Proving Temple's hypothesis for ¹A′, ³A′ and ³A″ in He₂H³⁺ (triangle with sides R and 3R/2 at 60°, R = 1.25 bohr)

Two electrons move in the continuum around fixed nuclei: He(1) is a distance R from H and He(2) is 3R/2 from it, at an angle of 60°, where R = 1.25. In atomic units Ĥ = h₁ + h₂ + 1/r₁₂, with h = −∇²/2 − 2/r_He(1) − 1/r_H − 2/r_He(2). Energies omit the nuclear repulsion, 2/1.25 + 4/1.6536 + 2/1.875 ≈ 5.086. The point group is Cs, with He(1) at (0.75, 0, 0), H at (0.13, −1.08, 0) and He(2) at (−0.81, 0.54, 0). In each of the sectors ¹A′ (totally symmetric), ³A′ and ³A″ (transforming like z), the levels are E₀ ≤ E₁ ≤ …, with each multiplet counted once. How much repulsion must a bound on E₁ keep for Temple's inequality to bound E₀?

Bounds are rounded outwards (lower ones and ρ down, upper ones up). Gaps and widths come from the printed numbers, and the gaps are rounded up.

For a normalized ψ of K symmetrized correlated Gaussians, λ = ⟨Ĥ⟩ is an upper bound and r = (Ĥ − λ)ψ is the residual. If λ < ρ ≤ E₁, then (Ĥ − E₀)(Ĥ − ρ) ≥ 0, which gives Temple's E₀ ≥ λ − ‖r‖²/(ρ − λ). Even with half its kinetic energy, h is certified to stay above −6.5. So with T the electrons' kinetic energy and any s > 0, Ĥ + c ≥ (T + s)/2 for c = 13 + s/2. Dividing the product by Ĥ + c discounts the residual's short wavelengths, and gives the weighted bound E₀ ≥ λ − μ(ρ + c)/(ρ − λ) for a certified μ ≥ 2⟨r|(T + s)⁻¹|r⟩. Both norms are rounded up far enough to cover the rounding of λ.

The states of h below −0.61 are counted by the eigenvalues above 1 of its Birman–Schwinger kernel. Expanding that in 1950 Sturmians, with a bound on the rest, shows that eigenvalue number 30 is at most 0.962, so there are only 29: 19×a′ + 10×a″. Gaussian orbitals |i⟩ approximate those, and 8×a′ + 3×a″ more, marked °, allow for correlation. Bounds on their residuals prove h ≥ Σ eᵢ|i⟩⟨i| − 0.61(1 − P), where P projects on all 40. These are the main ones used below, with their radius about the centre of charge, their mean inverse distance from each kind of centre (which shows where they sit) and their e:

orbital | √⟨r²⟩ | ⟨1/r_He(1)⟩ | ⟨1/r_H⟩ | ⟨1/r_He(2)⟩ | e
1a′ | 1.01 | 1.58 | 0.82 | 1.04 | −4.226
2a′ | 1.23 | 1.12 | 0.64 | 1.68 | −3.451
3a′ | 1.50 | 0.86 | 1.23 | 0.59 | −2.440
1a″ | 1.68 | 0.70 | 0.60 | 0.63 | −2.060
4a′ | 2.3 | 0.64 | 0.53 | 0.51 | −1.702
5a′ | 2.0 | 0.70 | 0.54 | 0.71 | −1.593
2a″ | 2.4 | 0.51 | 0.47 | 0.55 | −1.354
7a′ | 2.8 | 0.48 | 0.39 | 0.55 | −1.345
3a″ | 2.6 | 0.46 | 0.47 | 0.42 | −1.229
9a′ | 3.3 | 0.41 | 0.48 | 0.35 | −1.142
4a″ | 3.5 | 0.38 | 0.35 | 0.35 | −1.054
7a″ | 4.6 | 0.29 | 0.27 | 0.30 | −0.761
19a′ | 5.7 | 0.25 | 0.27 | 0.22 | −0.671
26a′° | 2.8 | 0.85 | 0.50 | 1.33 | −0.170
27a′° | 2.6 | 1.44 | 0.82 | 0.63 | −0.029

Without repulsion a configuration has its bare energy, the sum of its e. A state with an electron outside P is only known to lie above −4.226 − 0.61 = −4.836, a ceiling on every bound from these orbitals. Bazley's projection restores part of the repulsion: by Cauchy–Schwarz, 1/r₁₂ is at least the operator that is (Q r₁₂ Q)⁻¹ on a set Q of configurations and 0 elsewhere, so that replacement lowers every level. A bound is set either by an eigenvalue of the matrix inside Q or by something left outside. Q starts from the lowest two configurations. Each later step adds the lowest one outside if that holds the bound down, and otherwise the one that gains most at that step. The first few give a certificate: with their bare energies D on a diagonal and a rounded matrix M ≥ Q r₁₂ Q, completing squares in D + M⁻¹ − x leaves as many negative ones as there are eigenvalues below x. That is done with the exact M⁻¹ and shown rounded, without terms under 0.0005, and rounding M and x can leave it a little below the table's row for the same configurations. The conclusions use each table's last row, and not these short certificates. Each table also shows how far below λ the two bounds on E₀ fall with that ρ, rounded up.

¹A′ has 27·28/2 (a′⊗a′) + 13·14/2 (a″⊗a″) = 469 configurations. With K = 256 (44 s), λ = −7.528073, ‖r‖² = 0.142, s = 2, c = 14 and μ = 1.45×10⁻⁵.

added to Q | its bare energy | ρ set by | ρ | ρ − λ | Temple gap | weighted gap
nothing |  | 1a′ 2a′ | −7.677 | −0.148927 | no bound | no bound
(1a′)² | −4.226 − 4.226 = −8.452 | Q's matrix | −7.664 | −0.135927 | no bound | no bound
1a′ 2a′ | −4.226 − 3.451 = −7.677 | (2a′)² | −6.902 | 0.626073 | 0.227 | 0.000165
(2a′)² | −3.451 − 3.451 = −6.902 | Q's matrix | −6.767 | 0.761073 | 0.187 | 0.000138
1a′ 7a′ | −4.226 − 1.345 = −5.571 | Q's matrix | −6.754 | 0.774073 | 0.184 | 0.000136
2a′ 5a′ | −3.451 − 1.593 = −5.044 | Q's matrix | −6.744 | 0.784073 | 0.182 | 0.000135
1a′ 26a′° | −4.226 − 0.170 = −4.396 | Q's matrix | −6.734 | 0.794073 | 0.179 | 0.000133
all 469 |  | Q's matrix | −6.643 | 0.885073 | 0.161 | 0.000121

In this order it takes two configurations to lift ρ above λ. For the first three, with x = −6.769:

rows of M | rows of M⁻¹, to four decimals | diagonal of D + M⁻¹ − x
1.270  −0.157  −0.341 | 0.8479  0.0823  0.1875 | −0.8351
−0.157  1.134  0.212 | 0.0823  0.9146  −0.1144 | 0.0066
−0.341  0.212  1.449 | 0.1875  −0.1144  0.7510 | 0.6180

The quadratic form is about −0.835(v₁ − 0.099v₂ − 0.225v₃)² + 0.660(v₃ − 0.145v₂)² + 0.0008v₂². Outside Q nothing is below 1a′ 3a′ at −6.666, so E₁ ≥ −6.769, against the table's −6.767.

³A′ has 27·26/2 (a′⊗a′) + 13·12/2 (a″⊗a″) = 429 configurations. With K = 256 (45 s), λ = −7.0722875, ‖r‖² = 0.114, s = 2, c = 14 and μ = 8.39×10⁻⁶.

added to Q | its bare energy | ρ set by | ρ | ρ − λ | Temple gap | weighted gap
nothing |  | 1a′ 3a′ | −6.666 | 0.4062875 | 0.281 | 0.0001515
1a′ 2a′ | −4.226 − 3.451 = −7.677 | 1a′ 3a′ | −6.666 | 0.4062875 | 0.281 | 0.0001515
1a′ 3a′ | −4.226 − 2.440 = −6.666 | Q's matrix | −6.118 | 0.9542875 | 0.120 | 0.0000693
3a′ 4a′ | −2.440 − 1.702 = −4.142 | Q's matrix | −6.111 | 0.9612875 | 0.119 | 0.0000689
1a′ 9a′ | −4.226 − 1.142 = −5.368 | Q's matrix | −6.104 | 0.9682875 | 0.118 | 0.0000685
1a′ 27a′° | −4.226 − 0.029 = −4.255 | Q's matrix | −6.100 | 0.9722875 | 0.118 | 0.0000682
1a′ 19a′ | −4.226 − 0.671 = −4.897 | Q's matrix | −6.097 | 0.9752875 | 0.117 | 0.0000680
all 429 |  | Q's matrix | −6.068 | 1.0042875 | 0.114 | 0.0000663

Dropping the repulsion already gives ρ > λ. For the first three, with x = −6.112:

rows of M | rows of M⁻¹, to four decimals | diagonal of D + M⁻¹ − x
1.815  −0.025  0.020 | 0.5511  0.0070  −0.0034 | −1.0139
−0.025  1.826  −0.281 | 0.0070  0.5568  0.0588 | 0.0028
0.020  −0.281  2.660 | −0.0034  0.0588  0.3822 | 2.3522

The quadratic form is about 2.352(v₃ − 0.001v₁ + 0.025v₂)² − 1.014(v₁ − 0.007v₂)² + 0.0014v₂². Outside Q nothing is below 1a′ 4a′ at −5.928, so E₁ ≥ −6.112, against the table's −6.111.

³A″ has 27·13 (a′⊗a″) = 351 configurations. With K = 256 (57 s), λ = −5.709877, ‖r‖² = 0.0876, s = 2, c = 14 and μ = 5.86×10⁻⁵.

added to Q | its bare energy | ρ set by | ρ | ρ − λ | Temple gap | weighted gap
nothing |  | 1a′ 2a″ | −5.580 | 0.129877 | 0.675 | 0.003800
1a′ 1a″ | −4.226 − 2.060 = −6.286 | 1a′ 2a″ | −5.580 | 0.129877 | 0.675 | 0.003800
1a′ 2a″ | −4.226 − 1.354 = −5.580 | 2a′ 1a″ | −5.511 | 0.198877 | 0.441 | 0.002502
2a′ 1a″ | −3.451 − 2.060 = −5.511 | 1a′ 3a″ | −5.455 | 0.254877 | 0.344 | 0.001965
1a′ 3a″ | −4.226 − 1.229 = −5.455 | 1a′ 4a″ | −5.280 | 0.429877 | 0.204 | 0.001189
1a′ 4a″ | −4.226 − 1.054 = −5.280 | Q's matrix | −5.171 | 0.538877 | 0.163 | 0.000961
1a′ 7a″ | −4.226 − 0.761 = −4.987 | Q's matrix | −5.165 | 0.544877 | 0.161 | 0.000951
all 351 |  | Q's matrix | −5.148 | 0.561877 | 0.156 | 0.000924

Dropping the repulsion already gives ρ > λ. For the first three, with x = −5.171:

rows of M | rows of M⁻¹, to four decimals | diagonal of D + M⁻¹ − x
1.923  −0.062  −0.047 | 0.5208  0.0145  0.0139 | −0.5942
−0.062  2.406  −0.190 | 0.0145  0.4192  0.0409 | 0.0102
−0.047  −0.190  1.965 | 0.0139  0.0409  0.5132 | 0.1732

The quadratic form is about −0.594(v₁ − 0.024v₂ − 0.023v₃)² + 0.174(v₃ + 0.238v₂)² + 0.0008v₂². Outside Q nothing is below 1a′ 3a″ at −5.455, so E₁ ≥ −5.455.

Below, E₀ is enclosed by λ and the smallest gap. Separate Ritz calculations bound E₁ from above. The width of E₀'s enclosure is given relative to the ionization energy (the ion's ground energy, from a separate trial function, less this level's upper bound: −4.225 + 7.528 = 3.303 for ¹A′, −4.225 + 7.072 = 2.847 for ³A′, −4.225 + 5.709 = 1.484 for ³A″).

sector | leading configurations of E₀ → E₁ (uncertified) | E₀ | width | E₁ | E₁ − E₀
¹A′ | (1a′)² (93%) → 1a′ 2a′ (89%) | [−7.528194, −7.528073] | 0.0037% | [−6.643, −6.569] | [0.885, 0.960]
³A′ | 1a′ 2a′ (over 99%) → 1a′ 3a′ (98%) | [−7.0723538, −7.0722875] | 0.0023% | [−6.068, −6.056] | [1.004, 1.017]
³A″ | 1a′ 1a″ (97%) → 1a′ 2a″ (89%) | [−5.710801, −5.709877] | 0.062% | [−5.148, −5.131] | [0.561, 0.580]

The second Ritz value of ψ's Gaussians, −6.026 in ³A′ and −5.113 in ³A″, is above E₁ and would be a false ρ. The lowest triplet is ³A′, as the same methods give ³A″ ≥ −5.710801.